Ground-state bootstrap of coupled anharmonic modes

On the whole of ℝ², with ħ = 1, H = ½(p_x² + p_y²) + V and
  V = 2x² + 0.5x⁴ − 0.5y² + 0.5y⁴ − 0.25x³y − 0.5xy.
Bound the ground energy E₀ on both sides.

Bounds, including derived ones, are rounded outwards (lower ones down, upper ones up). Widths, growth factors and percentages come from the printed numbers, and keep two significant digits.

The ground state is invariant under (x, y) → (−x, −y). The partial derivatives of V are
  V_x = 2x³ − 0.75x²y + 4x − 0.5y
  V_y = −0.25x³ + 2y³ − 0.5x − y
Stationarity, ⟨[H, O]⟩ = 0, gives
  O = xp_x: ⟨p_x²⟩ = 2⟨x⁴⟩ − 0.75⟨x³y⟩ + 4⟨x²⟩ − 0.5⟨xy⟩
  O = yp_y: ⟨p_y²⟩ = −0.25⟨x³y⟩ + 2⟨y⁴⟩ − 0.5⟨xy⟩ − ⟨y²⟩
  O = xp_y − yp_x: −0.25⟨x⁴⟩ − 2⟨x³y⟩ + 0.75⟨x²y²⟩ + 2⟨xy³⟩ − 0.5⟨x²⟩ − 5⟨xy⟩ + 0.5⟨y²⟩ = 0
So E₀ = ⟨ε⟩, with ε = 1.5x⁴ − 0.75x³y + 1.5y⁴ + 4x² − xy − y².

Every state has ⟨O†O⟩ ≥ 0, and the ground state also has ⟨O†[H, O]⟩ ≥ 0, as O cannot lower its energy. For O = ∂_x + W, with a polynomial W, these are ⟨P⟩ ≥ 0 and ⟨N⟩ ≥ 0, where
  P = xV_x + W² − W_x, N = ½V_xx − 2WV_x + 0.5|∇W|², and likewise in the other variables.

From below:
  O = ∂_x + 2.1x − 0.2y: P₁ = 2x⁴ − 0.75x³y + 8.41x² − 1.34xy + 0.04y² − 2.1
  O = ∂_y − 0.2x + 0.7y: P₂ = −0.25x³y + 2y⁴ + 0.04x² − 0.78xy − 0.51y² − 0.7
  ε − 0.5P₁ − 0.5P₂ = 0.5x⁴ − 0.25x³y + 0.5y⁴ − 0.225x² + 0.06xy − 0.765y² + 1.4
This equals 1.06 + vᵀGv, where the positive pivots of G's Gaussian elimination show that it is a sum of squares:
  v = (y², xy, x², 1), G = [0.5, 0, −0.02, −0.3825; 0, 0.04, −0.125, 0.03; −0.02, −0.125, 0.5, −0.1125; −0.3825, 0.03, −0.1125, 0.34], pivots ≈ 0.50, 0.040, 0.11, 0.014
Hence E₀ ≥ 1.06.

From above:
  O = ∂_x + 2.3x: N₃ = −9.2x⁴ + 3.45x³y − 15.4x² + 1.55xy + 4.645
  O = ∂_y + 2.3y: N₄ = 1.15x³y − 9.2y⁴ + 2.3xy + 7.6y² + 2.145
  −ε − 0.24N₃ − 0.19N₄ = 0.708x⁴ − 0.2965x³y + 0.248y⁴ − 0.304x² + 0.191xy − 0.444y² − 1.52235
This equals −1.82 + vᵀGv:
  v = (y², xy, x², 1), G = [0.248, 0, −0.07, −0.222; 0, 0.14, −0.14825, 0.0955; −0.07, −0.14825, 0.708, −0.152; −0.222, 0.0955, −0.152, 0.29765], pivots ≈ 0.25, 0.14, 0.53, 0.0095
Hence E₀ ≤ 1.82.

Give weight 1 to x and y and weight 2 to each momentum. Both conditions, for all O up to a total weight, and stationarity, for products of two such O, form a semidefinite program in the moments. Its least and greatest ⟨H⟩ bound E₀, and its duals are checked exactly. The width between the bounds is relative to the zero-point energy, E₀ − min V ≈ 1.54.

constraints | free moments | lower | upper | width | seconds
⟨V⟩ with position moments only | 8 | −0.1413 | none | — | 0.02
weight 2, without ⟨O†[H, O]⟩ ≥ 0 | 7 | 1.07 | none | — | 0.02
weight 2 (8 operators) | 7 | 1.07 | 1.74 | 0.44 | 0.04
weight 3 (16 operators) | 15 | 1.3902 | 1.451 | 0.039 | 0.08
weight 4 (30 operators) | 24 | 1.395263 | 1.3970 | 0.0011 | 0.2
weight 5 (50 operators) | 39 | 1.39529463 | 1.3952983 | 2.4×10⁻⁶ | 0.6
weight 6 (80 operators) | 55 | 1.39529476 | 1.39529479 | 1.9×10⁻⁸ | 3

Trial states give E₀ ≤ 1.409 (Hartree product) and E₀ ≤ 1.39529477 (44 oscillator states a variable). The bootstrap's upper bound passes the first at weight 4.

With constraints left out at weight 4, each bound's distance from the opposite end of the best interval, [1.39529476, 1.39529477], grows by the factor in brackets:

restriction | lower | upper
no product of two momenta | 1.39500 (×9.3) | 1.3971 (×1.1)
no O above weight 2 mixes variables | 1.39485 (×14) | 1.3994 (×2.4)
⟨O†O⟩ only without momenta | 1.10 (×9300) | 1.52 (×73)
⟨O†[H, O]⟩ ≥ 0 only to weight 3, stationarity kept | 1.3902 (×160) | 1.451 (×33)
no O of weight 4 acts on x | 1.39514 (×4.9) | 1.409 (×8.0)

The same constraints bound other means. The further columns are uncertified.

mean of | certified at weight 4 | a loose optimum at weight 2, without ⟨O†[H, O]⟩ ≥ 0 | Hartree product state
x² | [0.22289, 0.22298] | 0.25 | 0.22
y² | [0.4555, 0.4601] | 0.76 | 0.45
xy | [0.03899, 0.03954] | 0.073 | 0 within 10⁻⁴
x⁴ | [0.14431, 0.14445] | 0.072 | 0.14
p_x² | [1.14085, 1.14094] | 1.05 | 1.15

O = 0.18x + y − 0.04xy² has zero mean, ⟨O[H, O]⟩ ≤ 0.5106 and ⟨O²⟩ ≥ 0.4719, so E₁ − E₀ ≤ 1.083 (diagonalization gives 1.052). A Gaussian with variances 0.22 and 0.41 gives E₀ ≤ 1.4329, above the best upper bound by 2.4% of the zero-point energy. The harmonic approximation min V + ½Σω, with min V ≈ −0.141 and ω ≈ 1.43, 2.02, gives 1.584, which is provably too high.